LiHe⁴⁺ at a bond length of 5, lowest π state: bounding the mean distance from the nucleus of charge 2 from both sides by a moment bootstrap

An electron moves around two fixed nuclei on the z axis: A, of charge 3, at z = −2.5, and B, of charge 2, at z = 2.5. Its distances are a from A and b from B. E is the lowest level with angular momentum 1 about the z axis. In atomic units, without the constant Coulomb energy between A and B,
  H = −∇²/2 + V, with V = −3/a − 2/b.
Take it as known from a trial state that E ≤ −1.52029. The trial state's other means are not bounds, however. The task is to bound the mean distance from the nucleus of charge 2 in the exact state, without a basis set.

Use the prolate spheroidal coordinates λ = (a + b)/5 and μ = (a − b)/5, and let p = λ² − μ², so that λ ≥ 1, −1 ≤ μ ≤ 1 and V = 2μ/(5p) − 2λ/p. The lowest state is unique and has no nodes beyond those that its symmetry forces, so it is χ times a function of λ and μ, where χ = x + iy. As ∇²χ = 0, ∇²(χf) = χΔf, where Δf = ∇²f + 2∇χ·∇f/χ. Then
  |∇λ|² = 4(λ² − 1)/(25p), |∇μ|² = 4(1 − μ²)/(25p), ∇λ·∇μ = 0, Δλ = 16λ/(25p), Δμ = −16μ/(25p).
The quantity to bound is the mean of O = 5λ/2 − 5μ/2. In the trial state, which comes from a large variational calculation, this mean is about 5.11 (computed).

Let ψ be the lowest state, ⟨X⟩ the mean of X with weight |ψ|², and g = ∇ ln(ψ/χ). For any function f, ⟨f(H − E)⟩ = 0, which after integrating by parts reads
  ⟨f|g|²/2 + f(V − E) − Δf/4⟩ = 0.
For any vector field Y, integrating by parts gives
  ⟨Y·g + div Y/2⟩ = 0,
where div includes the weight |χ|², so that div(h∇v) = ∇h·∇v + hΔv. Here Y and ∇f must stay bounded near the charges, have no jumps, and grow at most like a power, so that no boundary term is left. The bootstrap keeps a few of these identities, forgets that they come from a wave function, and allows any probability distribution of the configuration and of g that satisfies them. The bound is the most extreme mean of any allowed distribution. An identity that this distribution already satisfies can't improve it alone. One that it violates may not either, if other distributions tie with it. To prove a bound, add the identities with multipliers, so that f and Y become sums. Completing the square in g gives
  ⟨f(V − E) − Δf/4 + div Y/2 − |Y|²/(2f)⟩ ≤ 0, provided that f ≥ 0.
As f ≥ 0, this stays true with E raised to −1.52029. Call the function in these brackets U. Then if O + U ≥ C everywhere, ⟨O⟩ ≥ C, and if O − U ≤ C everywhere, ⟨O⟩ ≤ C. “Proved” means that this was verified rigorously for all configurations by Bernstein subdivision. Proved bounds are rounded outwards. Limits are for ε → 0⁺, and a vanishing probability can still add to a mean that is large there. The distributions are rounded, so they meet even the kept identities only to within about 3% of their terms.

Each round scans a list of 26 simple identities for single additions, taking each f with its matching Y. It also looks for groups, by adding all the identities up to some degree and, if they gain, dropping the least useful in turn. It sets aside additions that gain too little, are numerically doubtful, or would bring more than 6 new identities or 14 in all. Of the rest it keeps the one with the largest estimate of ln(old gap/new gap)/(n + 1), even if another has a better bound. Here n is the number of identities added, and the gap is to the trial state's mean of O. Any other additions shown are picked afterwards, and only if their bounds are worse and don't nearly tie. The tests on the distributions also come afterwards, and play no part in the choice.

First the lower bound. Start with (1) and (2):
  (1) f = 1: ⟨|g|²⟩/2 + 2⟨μ/p⟩/5 − 2⟨λ/p⟩ − E = 0.
  (2) Y = ∇λ: ⟨∇λ·g⟩ + 8⟨λ/p⟩/25 = 0.
With f = 0.1 and Y = 0.8∇λ, ⟨O⟩ ≥ 0.3 is proved.
The allowed distribution with the smallest ⟨O⟩ is about this one (computed), which no wave function has:
  probability 1 at λ = 1.135, μ = 1 (on the axis, 0.34 from B), with g = −8∇λ

Round 1. Some of the candidate identities, tested on this distribution with E = −1.52029:
  (3) f = μ: ⟨μ|g|²⟩/2 + 4⟨μ/p⟩/25 − 2⟨λμ/p⟩ + 2⟨μ²/p⟩/5 − E⟨μ⟩ = 0.
    Here the left side is 5.12 + 0.56 − 7.88 + 1.39 + 1.52 ≈ 0.71.
  (4) Y = μ∇λ: ⟨μ∇λ·g⟩ + 8⟨λμ/p⟩/25 = 0.
    Here the left side is −1.28 + 1.26 ≈ −0.02.
  (5) Y = ∇μ: ⟨∇μ·g⟩ − 8⟨μ/p⟩/25 = 0.
    Here the left side is 0 − 1.11 ≈ −1.11.
  (6) Y = μ∇μ: ⟨μ∇μ·g⟩ + 2⟨1/p⟩/25 − 2⟨μ²/p⟩/5 = 0.
    Here the left side is 0 + 0.28 − 1.39 ≈ −1.11.
  (7) Y = λ∇μ: ⟨λ∇μ·g⟩ − 8⟨λμ/p⟩/25 = 0.
    Here the left side is 0 − 1.26 ≈ −1.26.
Adding identities to those kept so far would give (computed):
  (3) and (4): no gain (meaning under about 1% of what is left to gain)
  (5): ⟨O⟩ ≥ 0.5
  (6): ⟨O⟩ ≥ 3.6
  (7): ⟨O⟩ ≥ 0.5
Keep (6). With f = 10.2 and Y = 43∇λ − 40μ∇μ, ⟨O⟩ ≥ 3.58 is proved.
The allowed distribution with the smallest ⟨O⟩ is about this one (computed), which no wave function has:
  probability 0.5 at λ = 1.106, μ = −0.77 (0.84 from A), with g = −4.22∇λ − 3.02∇μ
  probability 0.5 at λ = 1.75, μ = 0.7 (2.6 from B), with g = −4.22∇λ + 2.75∇μ

Round 2. Some of the candidate identities, tested on this distribution with E = −1.52029:
  (5) as above.
    Here the left side is −0.112 + 0.152 ≈ 0.040.
  (4) as above.
    Here the left side is −0.097 − 0.140 ≈ −0.237.
Adding identities to those kept so far would give (computed):
  (5): ⟨O⟩ ≥ 3.72
  (4): ⟨O⟩ ≥ 4.09
Keep (4). With f = 7.3 and Y = (29 − 4μ)∇λ − 27μ∇μ, ⟨O⟩ ≥ 4.08 is proved.
The allowed distribution with the smallest ⟨O⟩ is about this one (computed), which no wave function has:
  probability 0.71 at λ = 1.253, μ = −0.78 (1.2 from A), with g = −4.4∇λ − 2.88∇μ
  probability 0.29 at λ = 1.314, μ = 0.63 (1.7 from B), with g = −3.63∇λ + 2.33∇μ

Round 3. Some of the candidate identities, tested on this distribution with E = −1.52029:
  (8) f = λ²: ⟨λ²|g|²⟩/2 + 2⟨1/p⟩/25 − 2⟨λ²/p⟩/5 − 2⟨λ³/p⟩ + 2⟨λ²μ/p⟩/5 − E⟨λ²⟩ = 0.
    Here the left side is 1.71 + 0.08 − 0.61 − 3.89 − 0.27 + 2.46 ≈ −0.52.
  (9) Y = λ²∇λ: ⟨λ²∇λ·g⟩ + 12⟨λ³/p⟩/25 − 4⟨λ/p⟩/25 = 0.
    Here the left side is −0.624 + 0.935 − 0.194 ≈ 0.117.
  (5) as above.
    Here the left side is −0.084 + 0.140 ≈ 0.056.
  (10) f = λ: ⟨λ|g|²⟩/2 − 4⟨λ/p⟩/25 − 2⟨λ²/p⟩ + 2⟨λμ/p⟩/5 − E⟨λ⟩ = 0.
    Here the left side is 1.35 − 0.19 − 3.07 − 0.22 + 1.93 ≈ −0.20.
  (11) Y = μ²∇μ: ⟨μ²∇μ·g⟩ + 4⟨μ/p⟩/25 − 12⟨μ³/p⟩/25 = 0.
    Here the left side is −0.062 − 0.070 + 0.142 ≈ 0.010.
  (12) Y = λ∇λ: ⟨λ∇λ·g⟩ + 2⟨λ²/p⟩/5 − 2⟨1/p⟩/25 = 0.
    Here the left side is −0.492 + 0.614 − 0.077 ≈ 0.045.
Adding identities to those kept so far would give (computed):
  (8) and (9): no gain
  (5), (8), (10) and (11): ⟨O⟩ ≥ 4.87
  (10) and (12): ⟨O⟩ ≥ 4.25
  (5): ⟨O⟩ ≥ 4.21
Keep (5), (8), (10) and (11). Leaving one of them out would give, for example (computed):
  (5), (8) and (10) alone: ⟨O⟩ ≥ 4.43
  (5), (10) and (11) alone: ⟨O⟩ ≥ 4.61
With f = 16.9 − 2.3λ + 0.3λ² and Y = (54.9 − 5.7μ)∇λ + (25 − 42.4μ − 17μ²)∇μ, ⟨O⟩ ≥ 4.85 is proved.
The allowed distribution with the smallest ⟨O⟩ is about this one (computed), which no wave function has:
  probability 0.881 at λ = 1.308, μ = −0.64 (1.7 from A), with g = −4.06∇λ − 3.14∇μ
  probability 0.053 at λ = 2.1, μ = −1 (on the axis, 2.8 from A), with g = −4.52∇λ − 3.76∇μ
  probability 0.046 at λ = 1.209, μ = 0.72 (1.2 from B), with g = −3.49∇λ + 0.99∇μ
  probability 0.02 at λ = 1.05, μ = −1 (on the axis, 0.13 from A), with g = −4.09∇λ − 3.4∇μ

Round 4. Some of the candidate identities, tested on this distribution with E = −1.52029:
  (13) Y = λ²∇μ: ⟨λ²∇μ·g⟩ − 8⟨λ²μ/p⟩/25 = 0.
    Here the left side is −0.338 + 0.312 ≈ −0.026.
  (14) f = μ³: ⟨μ³|g|²⟩/2 − 6⟨μ/p⟩/25 + 18⟨μ³/p⟩/25 − 2⟨λμ³/p⟩ + 2⟨μ⁴/p⟩/5 − E⟨μ³⟩ = 0.
    Here the left side is −0.354 + 0.146 − 0.266 + 0.895 + 0.135 − 0.436 ≈ 0.120.
  (12) as above.
    Here the left side is −0.518 + 0.605 − 0.075 ≈ 0.012.
  (15) Y = μ³∇λ: ⟨μ³∇λ·g⟩ + 8⟨λμ³/p⟩/25 = 0.
    Here the left side is 0.129 − 0.143 ≈ −0.014.
Adding identities to those kept so far would give (computed):
  (13): ⟨O⟩ ≥ 4.873
  (12): ⟨O⟩ ≥ 4.876
  (14) and (15): ⟨O⟩ ≥ 5.014
Keep (14) and (15). Leaving one of them out would give, for example (computed):
  (14) alone: ⟨O⟩ ≥ 4.882
  (15) alone: ⟨O⟩ ≥ 4.870
With f = 22.703 − 2.76λ + 0.4λ² + 3.6μ³ and Y = (75.7 − 5.6μ + 14μ³)∇λ + (44 − 50.8μ − 32μ²)∇μ, ⟨O⟩ ≥ 5.012 is proved.

Now the upper bound. Start with (1) and (2).
No bound is found with these alone, so the search first adds (3), (4), (6), (7), (10) and (12).
With f = 0.827 + 5.845λ − 6.67μ and Y = (6.73 + 21.6λ − 24.76μ)∇λ + (21.5λ − 25.26μ)∇μ, ⟨O⟩ ≤ 5.14 is proved.
The allowed distribution with the largest ⟨O⟩ is about this one (computed), which no wave function has:
  probability 0.473 at λ = 1.275, μ = −0.67 (1.5 from A), with g = −3.99∇λ − 3.48∇μ
  probability 0.32 at λ = 1.3, μ = −0.9 (1.0 from A), with g = −3.96∇λ − 3.51∇μ
  probability 0.16 at λ = 1.255, μ = −0.56 (1.7 from A), with g = −4.01∇λ − 3.46∇μ
  probability 0.024 at λ = 1.3, μ = −0.86 (1.1 from A), with g = −3.96∇λ − 3.51∇μ
  probability 0.014 at λ = 1.03, μ = 0.5 (1.3 from B), with g = −4.73∇λ − 2.71∇μ
  probability 0.009 at λ = 11, μ = 1 (on the axis, 25 from B), with g = −3.76∇λ − 3.61∇μ

Round 1. Some of the candidate identities, tested on this distribution with E = −1.52029:
  (5) as above.
    Here the left side is −0.220 + 0.218 ≈ −0.002.
  (16) f = λ³: ⟨λ³|g|²⟩/2 + 6⟨λ/p⟩/25 − 18⟨λ³/p⟩/25 − 2⟨λ⁴/p⟩ + 2⟨λ³μ/p⟩/5 − E⟨λ³⟩ = 0.
    Here the left side is 15.9 + 0.3 − 1.5 − 7.2 − 0.5 + 21.4 ≈ 28.4.
  (17) Y = λ³∇λ: ⟨λ³∇λ·g⟩ + 14⟨λ⁴/p⟩/25 − 6⟨λ²/p⟩/25 = 0.
    Here the left side is −8.01 + 2.02 − 0.37 ≈ −6.36.
  (13) as above.
    Here the left side is −0.354 + 0.359 ≈ 0.005.
  (18) f = μ²: ⟨μ²|g|²⟩/2 − 2⟨1/p⟩/25 + 2⟨μ²/p⟩/5 − 2⟨λμ²/p⟩ + 2⟨μ³/p⟩/5 − E⟨μ²⟩ = 0.
    Here the left side is 0.64 − 0.07 + 0.22 − 1.38 − 0.17 + 0.84 ≈ 0.08.
  (19) Y = μ²∇λ: ⟨μ²∇λ·g⟩ + 8⟨λμ²/p⟩/25 = 0.
    Here the left side is −0.229 + 0.222 ≈ −0.007.
Adding identities to those kept so far would give (computed):
  (5): ⟨O⟩ ≤ 5.1368
  (16) and (17): ⟨O⟩ ≤ 5.1246
  (13): no gain
  (18) and (19): ⟨O⟩ ≤ 5.1362
Keep (16) and (17). With f = 1.0484 + 5.88λ − 6.933μ + 0.008λ³ and Y = (6.79 + 22.48λ − 25.84μ − 0.03λ³)∇λ + (22λ − 26.44μ)∇μ, ⟨O⟩ ≤ 5.125 is proved.
The allowed distribution with the largest ⟨O⟩ is about this one (computed), which no wave function has:
  probability 0.666 at λ = 1.435, μ = −0.73 (1.8 from A), with g = −3.97∇λ − 3.49∇μ
  probability 0.27 at λ = 1.144, μ = −0.82 (0.81 from A), with g = −3.98∇λ − 3.48∇μ
  probability 0.036 at λ = 2.2, μ = 1 (on the axis, 3.0 from B), with g = −4.22∇λ − 3.08∇μ
  probability 0.023 at λ = 1, μ = −0.68 (between A and B, 0.80 from A), with g = −4.02∇λ − 3.43∇μ
  probability 0.005 at λ = 1, μ = 0.966 (between A and B, 0.085 from B), with g = −17.9∇λ + 14.8∇μ

Round 2. Some of the candidate identities, tested on this distribution with E = −1.52029:
  (20) Y = λμ∇λ: ⟨λμ∇λ·g⟩ + 2⟨λ²μ/p⟩/5 − 2⟨μ/p⟩/25 = 0.
    Here the left side is 0.332 − 0.409 + 0.049 ≈ −0.028.
  (18) as above.
    Here the left side is 0.76 − 0.08 + 0.25 − 1.54 − 0.14 + 0.89 ≈ 0.14.
  (19) as above.
    Here the left side is −0.237 + 0.246 ≈ 0.009.
Adding identities to those kept so far would give (computed):
  (20): ⟨O⟩ ≤ 5.1215
  (18) and (19): ⟨O⟩ ≤ 5.1227
Keep (20). With f = 1.212 + 6.14λ − 7.352μ + 0.006λ³ and Y = (7.578 + 23.4λ − 27.29μ − 0.25λμ − 0.02λ³)∇λ + (23λ − 28.24μ)∇μ, ⟨O⟩ ≤ 5.1219 is proved.
One more round was tried, but did not end in a better proved bound.

Together, 5.012 ≤ ⟨O⟩ ≤ 5.1219.